Weighted cluster bounds for the Hubbard model on a two-dimensional net with triangles, pentagons and two sites per cell at n = 1/2

Spin-½ electrons move on an infinite two-dimensional lattice with sites A and B in each cell. Each cell's bonds, with the far end's cell offset in brackets, are of three types:
  α: A–B, B–A(1,0)
  β: A–A(1,0)
  γ: A–B(0,1)
Coordination numbers are 5 for A, and 3 for B.

  H = −Σ_bonds t T_ij + Σ_sites U d_i,

with T_ij = Σ_σ (c†_iσ c_jσ + h.c.), n_i = n_i↑ + n_i↓ and d_i = n_i↑ n_i↓. Here t = 1 and U = 2. There are n = 1/2 electrons per site, or 1 per cell, and e is the ground-state energy per site. How well do clusters of 2 to 8 sites, and stars, bound e from below?

Bounds are rounded outwards (lower ones down, upper ones up), and levels are rounded down unless marked “about”; a tiny safety margin can shift even round values. Unless stated otherwise, gaps and percentages come from the printed numbers.

Single bonds. Sharing each site's terms equally among its bonds writes H − μ Σ n_i, with μ = −3.8, as a sum of two-site operators h.
  α, 2 per cell (1 = A, 2 = B): h = −T_12 + 0.4 d_1 + (2/3) d_2 + 0.76 n_1 + (19/15) n_2. With N = 0 to 4 electrons the lowest levels are 0, −0.0183, 0.1985, 2.5011 and 5.12.
  β, 1 per cell (1 = A, 2 = A): h = −T_12 + 0.4(d_1 + d_2) + 0.76(n_1 + n_2). The levels are 0, −0.24, 1.72 − 0.2√101 ≥ −0.2900, 1.68 and 3.84.
  γ, 1 per cell (1 = A, 2 = B): the same h as α.
A cell has ⟨Σ n_i⟩ = 1, so e ≥ [2 × (−0.0183) − 0.29 − 0.0183 − 3.8]/2 ≥ −2.0725.

Stars. Give each site its own terms, with μ = −0.8, and half of each of its bonds. Its neighbours then enter through a single orbital 2, with hopping ½√(Σt²).
  A: Σt² = 5 × 1², so h = −√1.25 T_12 + 2 d_1 + 0.8 n_1, with lowest levels 0, 0.4 − 0.1√141 ≥ −0.7875, −1.4366, 2.2 − 0.1√321 ≥ 0.4083 and 3.6 for N = 0 to 4.
  B: Σt² = 3 × 1², so h = −√0.75 T_12 + 2 d_1 + 0.8 n_1, with lowest levels 0, 0.4 − 0.1√91 ≥ −0.5540, −1.0103, 2.2 − 0.1√271 ≥ 0.5537 and 3.6 for N = 0 to 4.
So e ≥ [−1.4366 − 1.0103 − 0.8]/2 ≥ −1.6235.

Upper bounds come from trial states. Uncorrelated sites, filled at random so as to minimize just the on-site terms, have energy 0. A Hartree–Fock state with no appreciable local spins and about equal densities on equivalent sites gives e ≤ −1.2648. Separate strips holding 7/8 of the bonds, in matrix-product states of bond dimension 50, give e ≤ −1.1994. A gap is the distance from a lower bound to −1.2648, relative to the energy 1.2648 gained over the uncorrelated sites.

Anderson's clusters. Averaging a ground state over the lattice's symmetries keeps its energy and gives equivalent terms equal means. So if a cluster operator h has the same total coefficient, for each type of term, as one cell of H − μ Σ n_i, then 2e − μ = ⟨h⟩, which is at least the lowest level λ of h over all sectors of particle number and Sᶻ. Each bound has its own best μ, and a cluster's means refer to a mixture of the lowest states of h with the right density. Several clusters (I, II, …) may share h, and then their λ add. In equal sharing, each of them counts once for every symmetric copy that it has per cell. The table gives the lower bound on e when each total is shared equally, and when the shares are optimized. Sites are named by position, so B10 is site B of cell (1,0).
row | sites | shape | bonds | largest sector | equal weights | optimized | gap | seconds
(a) | A00 B00 A10; A00 B00 B01 | triangle; path | 2α 1β; 1α 1γ | 9 | −2.0903 | −1.9676 | 56% | 0.1
(b) | A00 B00 A10; A00 A01 B01 | triangle; path | 2α 1β; 1α 1γ | 9 | −2.1676 | −1.9651 | 55% | 0.1
(c) | A00 A01 B01 A11 | triangle, one dangling site | 2α 1β 1γ | 36 | −1.9876 | −1.8917 | 50% | <0.1
(d) | A00 B00 B01 A10 B11 | triangle, two dangling sites | 2α 1β 2γ | 100 | −1.9841 | −1.8415 | 46% | 0.1
(e) | A00 A01 B01 A11 B11 | triangle, two dangling sites | 3α 1β 1γ | 100 | −1.8802 | −1.7616 | 39% | 0.2
(f) | A00 B00 B01 A10 A11 B11 | triangle, 5-ring | 4α 1β 2γ | 400 | −1.7355 | −1.6945 | 34% | 0.3
(g) | A00 B00 A10 B10 B11 A20 | two triangles, one dangling site | 4α 2β 1γ | 400 | −1.7160 | −1.5895 | 26% | 0.4
(h) | A00 A01 B01 A10 A11 B11 A21 | two triangles, 5-ring | 4α 3β 2γ | 1225 | −1.5365 | −1.4895 | 18% | 0.8
(i) | A01 B01 A10 A11 B11 B12 A21 | two triangles, two dangling sites | 4α 2β 2γ | 1225 | −1.7346 | −1.5040 | 19% | 2
(j) | A00 B00 A01 B01 A10 A11 B11 A21 | three triangles, 5-ring | 6α 3β 2γ | 4900 | −1.5772 | −1.4869 | 18% | 9
(k) | A00 A01 B01 A10 A11 B11 B12 A21 | two triangles, 5-ring, one dangling site | 4α 3β 3γ | 4900 | −1.6165 | −1.4553 | 15% | 9
With equal weights (i), (j) and (k) each lose to some smaller cluster. Optimized, (h) with 7 sites beats every equal-weight row. At equal size, optimized (k) beats (j) despite having fewer bonds.

Number the sites as listed, from 1. Row (a) has bonds α 12 23, β 13 in I and α 12, γ 13 in II. Its optimized weights, at μ = −3.58, round to
  h on I = −2(T_12 + T_23)/2 − T_13 + 2.07(d_1 + d_3)/2 + 1.79 d_2 + 2.8(n_1 + n_3)/2 + 2.29 n_2.
  h on II = −T_13 − 0.07 d_1 + 0.21 d_3 + 0.78 n_1 + 1.29 n_3.
With 0, 1, 2, … electrons the lowest levels are about 0.00, −0.356, −0.359, 2.44, 5.75, 9.35, 14.04 on I; 0.000, 0.000, 0.000, 0.003, 0.005, 2.10, 4.28 on II. The proved minima give e ≥ [−0.3592 − 0.0001 − 3.58]/2 ≥ −1.9697. A separate certificate, not shown, has less rounded coefficients, and its own minima over all particle numbers give −1.9676.

Row (f) has bonds α 12 24 35 56, β 14, γ 13 46. Its optimized weights, at μ = −1.87, round to
  h = −0.79(T_12 + T_24)/2 − 1.21(T_35 + T_56)/2 − T_14 − (T_13 + T_46)/2 + 2.18(d_1 + d_4)/2 − 0.18 d_5 + 0.57 d_2 + 1.43(d_3 + d_6)/2 + 1.2(n_1 + n_4)/2 + 0.67 n_5 + 0.57 n_2 + 1.3(n_3 + n_6)/2.
The levels are about 0.00, −0.86, −1.518, −1.519, −1.520, −0.91, −0.04, 0.95, 2.28, 4.14, 6.13, 8.62, 11.48. The proved minimum gives e ≥ [−1.5200 − 1.87]/2 = −1.6950. A separate certificate with less rounded coefficients gives −1.6945.

Row (g) has bonds α 12 23 34 46, β 13 36, γ 35. Its optimized weights, at μ = −0.96, round to
  h = −0.34(T_12 + T_46)/2 − 1.66(T_23 + T_34)/2 − (T_13 + T_36)/2 − T_35 − 0.02(d_1 + d_6)/2 + 2.02 d_3 + 1.26(d_2 + d_4)/2 + 0.74 d_5 + 0.14(n_1 + n_6)/2 + 0.82 n_3 + 0.69(n_2 + n_4)/2 + 0.27 n_5.
The levels are about 0.00, −1.24, −2.219, −2.219, −2.218, −2.03, −1.79, −1.28, −0.70, 0.22, 1.18, 4.04, 7.84. The proved minimum gives e ≥ [−2.2190 − 0.96]/2 = −1.5895.

Row (h) has bonds α 23 35 56 67, β 14 25 57, γ 13 46. In its certificate, at μ = −1.43, h is the sum over rows of the coefficient times the average of the operators.
operators | equal share | mean at equal shares (uncertified) | optimized coefficient, rounded
T_ij on α bonds, total −2:
  T_23, T_67 | 1/2 | 0.93 | −0.53
  T_35, T_56 | 1/2 | 0.82 | −1.47
T_ij on β bonds, total −1:
  T_14 | 1/3 | 0.64 | −0.25
  T_25, T_57 | 2/3 | 0.92 | −0.75
d_i on A, total 2:
  d_1, d_4 | 2/5 | 0.02 | −0.04
  d_2, d_7 | 2/5 | 0.04 | 0.17
  d_5 | 1/5 | 0.11 | 1.87
n_i on A, total 1.43:
  n_1, n_4 | 2/5 | 0.48 | 0.59
  n_2, n_7 | 2/5 | 0.56 | 0.33
  n_5 | 1/5 | 0.71 | 0.51
The terms that leave no choice add −(T_13 + T_46)/2 + 2(d_3 + d_6)/2 + 1.43(n_3 + n_6)/2.
The levels are about 0.00, −0.87, −1.546, −1.549, −1.549, −1.544, −1.506, −1.18, −0.84, −0.10, 0.73, 2.15, 3.91, 6.53, 9.72. The proved minimum gives e ≥ [−1.5494 − 1.43]/2 = −1.4897. A separate certificate with less rounded coefficients gives −1.4895. Equal weights let ⟨T_25⟩ exceed ⟨T_14⟩ by 0.28, and the optimum brings both to about 0.87.

Reweighting (h) gains 0.0470, or 17% of its gap at equal weights. By the unrounded bounds of separate runs, reweighting only d_i gives 40% of that gain, only n_i gives 27% and only T_ij gives 9%. Reweighting all but d_i gives 65%, all but n_i gives 83% and all but T_ij gives 41%.

The gap 0.2247 of (h) splits among the terms of H by the difference of their uncertified means:
term | coefficient per site | mean in the bound | in the best trial state | part of the gap
T_ij on α bonds | −1 | 0.7918 | 0.7678 | 0.0240
T_ij on β bonds | −0.5 | 0.8723 | 0.7927 | 0.0398
T_ij on γ bonds | −0.5 | 0.6811 | 0.4647 | 0.1082
d_i on A | 1 | 0.0526 | 0.0949 | 0.0423
d_i on B | 1 | 0.0265 | 0.0369 | 0.0104

Result: −1.4553 ≤ e ≤ −1.2648, a gap of 15%. The lower bound comes from row (k), by a separate certificate that is not shown.